Josephson array at offset charge 1/2 on the square–octagon lattice: moment bootstrap

On the infinite square–octagon lattice (the 4.8.8 tiling, whose squares are joined by link bonds), each site has a phase θ and an integer charge n = −i∂/∂θ. A site has 2 square bonds and 1 link bond. With ν = n − 1/2 and θ_ij = θ_i − θ_j,
H = ½ Σ ν_i² − ½ Σ_square cos θ_ij − ¼ Σ_link cos θ_ij.
Bound the ground-state energy per site, e.

Bounds and proved ranges are rounded outwards (lower ends down, upper ends up). Gaps come from the rounded bounds.

A first lower bound is an uncertainty relation. Let C + iS = ½ Σ_square exp i(θ − θ_j) + ¼ exp i(θ − θ_link) around a site, so that C² + S² ≤ 25/16. For A = ν − i(1/2)S, A†A ≥ 0 reads ν² ≥ ½C − ¼S². A site's energy is at least ½ν² − ½C ≥ (1/8)C² − ¼C − 25/128, so e ≥ −41/128. Using instead ν² ≥ 1/4 and C ≤ 5/4 gives −1/2.

Trial states give the upper bounds −0.1293 from a mean-field product with ⟨n⟩ = 0.50 and |⟨exp iθ⟩| = 0.73; −0.1533 from a product of clusters of 4 sites.

The bootstrap works with the moments of a large periodic lattice's ground state, which stays a ground state when averaged over the space group, complex conjugation, the global phase and (θ, ν) → (−θ, −ν). Let 1 be a neighbour of site 0 across a square bond and 2 be a neighbour across a link bond, with a prime for another such neighbour, and average over the choices. Products are Weyl-ordered. Then
e = ½⟨ν²⟩ − ½⟨cos(θ₀ − θ₁)⟩ − (1/8)⟨cos(θ₀ − θ₂)⟩.
Minimizing this under constraints that the ground state obeys gives a lower bound. For any operators O, the matrix ⟨O†O′⟩ is positive (positivity), and ⟨[H, O]⟩ = 0 (stationarity). As no O can lower the energy, the matrix G(O, O′) = ½⟨O†[H, O′] + O′†[H, O]⟩ is positive too (stability). For example,
⟨[H, ν₀ exp i(θ₀ − θ₁)]⟩ = −1/4 − ¼⟨cos(θ₁ − θ₁′)⟩ − (1/8)⟨cos(θ₁ − θ₂)⟩ − ⟨ν₀ν₁ cos(θ₀ − θ₁)⟩ + ⟨ν₀² cos(θ₀ − θ₁)⟩ + ¼⟨cos(2θ₀ − 2θ₁)⟩ + ¼⟨cos(2θ₀ − θ₁ − θ₁′)⟩ + (1/8)⟨cos(2θ₀ − θ₁ − θ₂)⟩ = 0
⟨[H, ν₀ exp i(θ₀ − θ₂)]⟩ = −1/8 − ½⟨cos(θ₁ − θ₂)⟩ − ⟨ν₀ν₂ cos(θ₀ − θ₂)⟩ + ⟨ν₀² cos(θ₀ − θ₂)⟩ + (1/8)⟨cos(2θ₀ − 2θ₂)⟩ + ½⟨cos(2θ₀ − θ₁ − θ₂)⟩ = 0
G(ν, ν) = ½⟨cos(θ₀ − θ₁)⟩ + (1/8)⟨cos(θ₀ − θ₂)⟩
G(exp(iθ), exp(iθ)) = 1/2
G(ν exp(iθ), ν exp(iθ)) = 1/8 + (3/2)⟨ν²⟩ + ½⟨cos(θ₀ − θ₁)⟩ + (1/8)⟨cos(θ₀ − θ₂)⟩
G(exp(iθ), ν exp(iθ)) = 1/4 + ⟨ν²⟩

The first rung is positivity for the operators 1, ν₀, and ν_j and exp ±iθ_0j for the 3 neighbours j of site 0. Later rungs add stationarity and stability, which grow with the moments in use, and these groups of operators (not counting any that the first rung has):
phases (28 operators): exp iθ within four steps
far (43 operators): ν and exp iθ_ij on bonds with an end within two steps
two-step (16 operators): exp iθ_ik for two-step paths ijk that contain site 0
doubles (24 operators): exp 2iθ_ij on bonds at site 0, and exp ±i(θ_ji + θ_jk) for paths ijk that contain site 0
kicks (20 operators): exp iθ_i times 1, ν_i, ν_j or exp iθ_ij on the same bonds
currents (12 operators): ν_i exp ±iθ_ij there
integers: ⟨O†N(N − 1)O′⟩ is positive for phase factors O, as N = n₀ or n₀ + n_j is a whole number
Each dual certificate is checked in interval arithmetic. Its residual is controlled by a priori bounds from ⟨ν²⟩ ≤ 1.6, which holds because e is at most the energy of n = 0.

Each row keeps the earlier constraints. Where there was a choice, the first column shows the gap that each candidate would leave, and the best was taken. Gaps to −0.1533 are relative to the best trial state's gain over the state n = 0, which is 1/8 + 0.1533 = 0.2783.
gap if added | added | moments | largest matrix | e ≥ | gap | seconds (other candidates excluded)
– | first rung | 13 | 11 | −0.2711 | 42% | 0.02
phases 42%, far 36%, two-step 34%, doubles 27%, kicks 24%, currents 24%, integers 42%, stationarity 42%, stability 42% | kicks | 40 | 20 | −0.2196 | 24% | 0.02
phases 19%, far 20%, two-step 22%, doubles 24%, currents 24%, integers 24%, stationarity 23%, stability 23% | phases | 117 | 44 | −0.2074 | 19% | 0.06
far 19%, two-step 19%, doubles 19%, currents 19%, integers 19%, stationarity 19%, stability 19% | integers | 149 | 44 | −0.2053 | 19% | 0.06
far 18%, two-step 19%, doubles 19%, currents 14%, stationarity 17%, stability 16% | currents | 151 | 44 | −0.1912 | 14% | 0.07
far 13%, two-step 13%, doubles 13%, stationarity 13%, stability 13% | two-step | 229 | 44 | −0.1882 | 13% | 0.1
far 12%, doubles 12%, stationarity 12%, stability 13% | doubles | 320 | 63 | −0.1858 | 12% | 0.2
far 11%, stationarity 11%, stability 11% | far | 564 | 106 | −0.1838 | 11% | 0.4
stationarity 10%, stability 10% | stability | 1003 | 106 | −0.1810 | 10% | 2
– | stationarity | 1003 | 106 | −0.1804 | 9.7% | 2
The last rung has 137 stationarity equations. Its gap is 13% without currents, 12% without integers, 11% without far, 11% without doubles, 10% without stability, 10% without two-step, 10% without stationarity and still 9.7% without kicks or without phases.

Some optimal moments of the first and last rungs follow. They are uncertified, and quantities at an optimum use their unrounded values. Extremizing a moment on the last rung, with the energy held below the best trial state's, proves a range for it. A dash marks a first-rung moment that isn't in e.
moment | first rung | last rung | proved range
⟨ν²⟩ | 0.24 | 0.38 | 0.32 to 0.49
⟨cos(θ₀ − θ₁)⟩ | 0.63 | 0.60 | 0.50 to 0.65
⟨cos(θ₀ − θ₂)⟩ | 0.61 | 0.53 | 0.22 to 0.63
⟨ν₀ν₁⟩ | – | −0.11 | −0.18 to −0.01
⟨cos(2θ₀ − 2θ₁)⟩ | – | 0.133 | 0.079 to 0.177
At the last optimum, G(exp(iθ), ν exp(iθ))² ≤ G(exp(iθ), exp(iθ)) G(ν exp(iθ), ν exp(iθ)) reads 0.626² ≤ 0.500 × 1.06. In all, −0.1804 ≤ e ≤ −0.1533. Fitted to the last rung's moments, the operator A ≈ ν₀ − 0.48i Σ_square sin θ_0j − 0.31i Σ_link sin θ_0j + 0.077i Σ_square sin 2θ_0j + 0.043i Σ_link sin 2θ_0j has ⟨A†A⟩ = 0.029 before rounding, against 0.38 for its first term alone, so its square is a nearly tight constraint.

With kicks, phases, integers, currents and two-step added, at other Josephson couplings:
factor | e ≥ | trial state's e | ⟨ν²⟩
1/4 | 0.0629 | 0.0726 | 0.249 to 0.313
1/2 | −0.012 | 0.007 | 0.25 to 0.41
2 | −0.602 | −0.561 | 0.37 to 0.85
4 | −1.547 | −1.487 | 0.57 to 1.28